Weighted Anderson clusters for the spin-1 Heisenberg bond-alternating chain with biquadratic exchange

Each cell n ∈ ℤ has spins aₙ and bₙ of length 1 (ħ = 1), and

H = Σₙ [aₙ·bₙ + 0.5 [bₙ·aₙ₊₁ + (bₙ·aₙ₊₁)²] + (aₙ·bₙ)²].

Bound the ground-state energy per cell, e, by sharing each coupling among its copies in a finite cluster, equally and then optimally.

Gaps come from the printed, rounded bounds.

If the translates of K add up to H, then e is at least K's lowest level. All bounds are verified and rounded outwards. On the consecutive sites a₁, b₁, a₂, equal shares give

K = a₁·b₁ + (1/2) [b₁·a₂ + (b₁·a₂)²] + (a₁·b₁)².

The sectors of K begin at 0 for total spin 0 (1 multiplet), 0.634 for 1 (3), (3 − √3)/2 ≈ 0.634 for 2 (2) and 3 for 3 (1). So e ≥ 0.

On the consecutive sites a₁, b₁, a₂, b₂, a₃ (written a₁…a₃), equal shares give

K = (1/2) [a₁·b₁ + a₂·b₂ + (a₁·b₁)² + (a₂·b₂)²] + (1/4) [b₁·a₂ + b₂·a₃ + (b₁·a₂)² + (b₂·a₃)²].

The lowest sectors of K begin at 0.544 for total spin 0 (6 multiplets), 0.2637 for 1 (15), 0.544 for 2 (15) and 0.662 for 3 (10). So e ≥ 0.263.

The lowest multiplet has ⟨a₁·b₁⟩ = −0.975 and ⟨a₂·b₂⟩ = −0.931; ⟨b₁·a₂⟩ = −0.45 and ⟨b₂·a₃⟩ = −0.94; ⟨(a₁·b₁)²⟩ = 1.008 and ⟨(a₂·b₂)²⟩ = 1.023; ⟨(b₁·a₂)²⟩ = 1.18 and ⟨(b₂·a₃)²⟩ = 1.02. To first order, moving part of a positive coupling to a copy with a higher mean raises the level. Optimizing and rounding gives

K = 0.4 a₁·b₁ + 0.6 a₂·b₂ + 0.4 b₁·a₂ + 0.1 b₂·a₃ + 0.4 (a₁·b₁)² + 0.6 (a₂·b₂)² + 0.4 (b₁·a₂)² + 0.1 (b₂·a₃)².

The lowest sectors of K begin at 0.407 for total spin 0, 0.3146 for 1, 0.407 for 2 and 0.670 for 3. So e ≥ 0.314. This cluster's 0.315 in the table below uses the shares before rounding.

Matrix-product states of bond dimension χ give e ≤ 0.546 (χ = 2), 0.438 (χ = 4), 0.404 (χ = 8), 0.396 (χ = 16) and 0.393 (χ = 32 to 48). For 8 of the 14 clusters tried, picked by their results, the table has the lower bound with equal shares, that level's total spin, and the bound with optimized shares. A gap is the distance to 0.393 as a fraction of that bound's depth below the infinite-temperature energy of 2.

cluster | spins | states | equal shares | total spin | gap | optimized | gap | time
a₁b₁a₂ | 3 | 27 | 0 | 0 | 24% | 0 | 24% | 0.01 s
a₁…b₂ | 4 | 81 | 0.292 | 1 | 6.3% | 0.292 | 6.3% | 0.01 s
a₁…a₃ | 5 | 243 | 0.263 | 1 | 8.1% | 0.315 | 4.9% | 0.03 s
a₁…b₃ | 6 | 729 | 0.275 | 0 | 7.3% | 0.315 | 4.9% | 0.2 s
a₁…a₄ | 7 | 2187 | 0.303 | 1 | 5.6% | 0.346 | 2.9% | 0.4 s
a₁…b₄ | 8 | 6561 | 0.340 | 1 | 3.3% | 0.360 | 2.1% | 0.8 s
b₁…a₅ | 8 | 6561 | 0.279 | 1 | 7.1% | 0.353 | 2.5% | 1 s
a₁…a₅ | 9 | 19683 | 0.302 | 0 | 5.7% | 0.360 | 2.1% | 5 s

So 0.360 ≤ e ≤ 0.393. The lower bound comes from the row a₁…b₄, whose shares are listed below. On a₁…a₄ optimizing gains 0.043. With the rest kept equal, reweighting aₙ·bₙ alone recovers 4% of the unrounded gain; bₙ·aₙ₊₁ alone, 53%; (aₙ·bₙ)² alone, 1%; (bₙ·aₙ₊₁)² alone, 24% (separate gains need not add up).

On a₁…b₄, the rounded shares below, listed from left to right, prove e ≥ 0.360. At the optimum, some state of the lowest level gives all copies of a term one mean. The means are uncertified.

term | copies' means at equal shares | new shares | common mean at the optimum | trial state
aₙ·bₙ | −0.97, −0.82, −0.82, −0.97 | 0.12, 0.38, 0.38, 0.12 | −0.909 | −0.910
bₙ·aₙ₊₁ | −0.68, −0.74, −0.68 | 0.14, 0.22, 0.14 | −0.641 | −0.591
(aₙ·bₙ)² | 1.01, 1.06, 1.06, 1.01 | 0.12, 0.38, 0.38, 0.12 | 1.030 | 1.030
(bₙ·aₙ₊₁)² | 1.11, 1.09, 1.11 | 0.14, 0.22, 0.14 | 1.120 | 1.136

Periodic rings have the uncertified energies per cell 0.3153 for 3 cells (below [0.360, 0.393]), 0.4259 for 4 (above) and 0.4177 for 5 (above).

With coupling J on (bₙ·aₙ₊₁)², the cluster a₁…a₃ has these rounded best shares. The upper bounds use χ ≤ 16.

J | equal-share bound | shares of aₙ·bₙ | bₙ·aₙ₊₁ | (aₙ·bₙ)² | (bₙ·aₙ₊₁)² | e ≥ | e ≤
0.25 | −0.024 | 0.4, 0.6 | 0.4, 0.1 | 0.4, 0.6 | 0.2, 0.05 | 0.026 | 0.084
0.75 | 0.532 | 0.4, 0.6 | 0.4, 0.1 | 0.4, 0.6 | 0.6, 0.15 | 0.582 | 0.672
1 | 0.794 | 0.4, 0.6 | 0.4, 0.1 | 0.4, 0.6 | 0.7, 0.3 | 0.844 | 0.938
1.5 | 1.308 | 0.4, 0.6 | 0.4, 0.1 | 0.4, 0.6 | 1.1, 0.4 | 1.356 | 1.458